Ground-state bootstrap of a soft mode with three components

On the whole of ℝ³, with ħ = 1, H = ½(p_x² + p_y² + p_z²) + V and
  V = 0.5(x² + y² + z²) + 0.5(x² + y² + z²)² + 0.25(x² + y² + z²)³ − (x + y + z).
Bound the ground energy E₀ on both sides.

Bounds, including derived ones, are rounded outwards (lower ones down, upper ones up). Widths, growth factors and percentages come from the printed numbers, and keep two significant digits.

Expanded, V = 0.25x⁶ + 0.75x⁴y² + 0.75x⁴z² + 0.75x²y⁴ + 1.5x²y²z² + 0.75x²z⁴ + 0.25y⁶ + 0.75y⁴z² + 0.75y²z⁴ + 0.25z⁶ + 0.5x⁴ + x²y² + x²z² + 0.5y⁴ + y²z² + 0.5z⁴ + 0.5x² + 0.5y² + 0.5z² − x − y − z. The ground state is invariant under (y, z) → (z, y) and (x, y) → (y, x). The partial derivatives of V are
  V_x = 1.5x⁵ + 3x³y² + 3x³z² + 1.5xy⁴ + 3xy²z² + 1.5xz⁴ + 2x³ + 2xy² + 2xz² + x − 1
  V_y = 1.5x⁴y + 3x²y³ + 3x²yz² + 1.5y⁵ + 3y³z² + 1.5yz⁴ + 2x²y + 2y³ + 2yz² + y − 1
  V_z = 1.5x⁴z + 3x²y²z + 3x²z³ + 1.5y⁴z + 3y²z³ + 1.5z⁵ + 2x²z + 2y²z + 2z³ + z − 1
Stationarity, ⟨[H, O]⟩ = 0, gives
  O = xp_x: ⟨p_x²⟩ = 1.5⟨x⁶⟩ + 3⟨x⁴y²⟩ + 3⟨x⁴z²⟩ + 1.5⟨x²y⁴⟩ + 3⟨x²y²z²⟩ + 1.5⟨x²z⁴⟩ + 2⟨x⁴⟩ + 2⟨x²y²⟩ + 2⟨x²z²⟩ + ⟨x²⟩ − ⟨x⟩
  O = p_x: 1.5⟨x⁵⟩ + 3⟨x³y²⟩ + 3⟨x³z²⟩ + 1.5⟨xy⁴⟩ + 3⟨xy²z²⟩ + 1.5⟨xz⁴⟩ + 2⟨x³⟩ + 2⟨xy²⟩ + 2⟨xz²⟩ + ⟨x⟩ − 1 = 0
So E₀ = ⟨ε⟩, with ε = x⁶ + 3x⁴y² + 3x⁴z² + 3x²y⁴ + 6x²y²z² + 3x²z⁴ + y⁶ + 3y⁴z² + 3y²z⁴ + z⁶ + 1.5x⁴ + 3x²y² + 3x²z² + 1.5y⁴ + 3y²z² + 1.5z⁴ + x² + y² + z² − 1.5x − 1.5y − 1.5z.

Every state has ⟨O†O⟩ ≥ 0, and the ground state also has ⟨O†[H, O]⟩ ≥ 0, as O cannot lower its energy.

Give weight 1 to x, y and z and weight 3 to each momentum. Both conditions, for all O up to a total weight, and stationarity, for products of two such O, form a semidefinite program in the moments. Its least and greatest ⟨H⟩ bound E₀, and its duals are checked exactly. The width between the bounds is relative to the zero-point energy, E₀ − min V ≈ 3.16.

constraints | free moments | lower | upper | width | seconds
⟨V⟩ with position moments only | 22 | −0.8188 | none | — | 0.03
weight 3, without ⟨O†[H, O]⟩ ≥ 0 | 21 | 2.306 | none | — | 0.04
weight 3 (23 operators) | 28 | 2.306 | 2.64 | 0.11 | 0.09
weight 4 (47 operators) | 62 | 2.3310 | 2.3427 | 0.0037 | 0.6
weight 5 (86 operators) | 114 | 2.340856 | 2.340957 | 3.2×10⁻⁵ | 5
weight 6 (150 operators) | 183 | 2.34090066 | 2.34090104 | 1.2×10⁻⁷ | 42

Trial states give E₀ ≤ 2.367 (Hartree product) and E₀ ≤ 2.34090086 (24 oscillator states a variable). The bootstrap's upper bound passes the first at weight 4.

With constraints left out at weight 4, each bound's distance from the opposite end of the best interval, [2.34090066, 2.34090086], grows by the factor in brackets:

restriction | lower | upper
momenta appear in no product | 2.312 (×2.9) | 2.63 (×160)
no O above weight 3 mixes variables | 2.311 (×3.0) | 2.57 (×130)
⟨O†O⟩ only without momenta | 0.87 (×150) | 2.50 (×88)
⟨O†[H, O]⟩ ≥ 0 only to weight 3, stationarity kept | 2.327 (×1.4) | 2.3448 (×2.2)
⟨O†O⟩ only to weight 3 | 2.306 (×3.5) | 2.49 (×83)

The same constraints bound other means. The further columns are uncertified.

mean of | certified at weight 4 | a loose optimum at weight 3, without ⟨O†[H, O]⟩ ≥ 0 | Hartree product state
x | [0.1859, 0.1881] | 0.19 | 0.18
x² | [0.2449, 0.2470] | 0.25 | 0.24
xy | [0.0301, 0.0316] | 0.030 | 0.033
x⁴ | [0.1638, 0.1704] | 0.18 | 0.16
p_x² | [1.2056, 1.2135] | 1.19 | 1.22

O = y − z − 0.06xy + 0.06xz − 0.07y² + 0.07z² − 0.03x²y + 0.03x²z + 0.01xy² − 0.01xz² has zero mean, ⟨O[H, O]⟩ ≤ 0.9201 and ⟨O²⟩ ≥ 0.3949, so E₁ − E₀ ≤ 2.330 (diagonalization gives 2.299). The variance of x is at least 0.209, so the dipole sum rule makes its polarizability at least 4 × 0.209² ≥ 0.174. A Gaussian with variances 0.2, 0.2 and 0.2, centred at (0.17, 0.17, 0.17), gives E₀ ≤ 2.4079, above the best upper bound by 2.1% of the zero-point energy.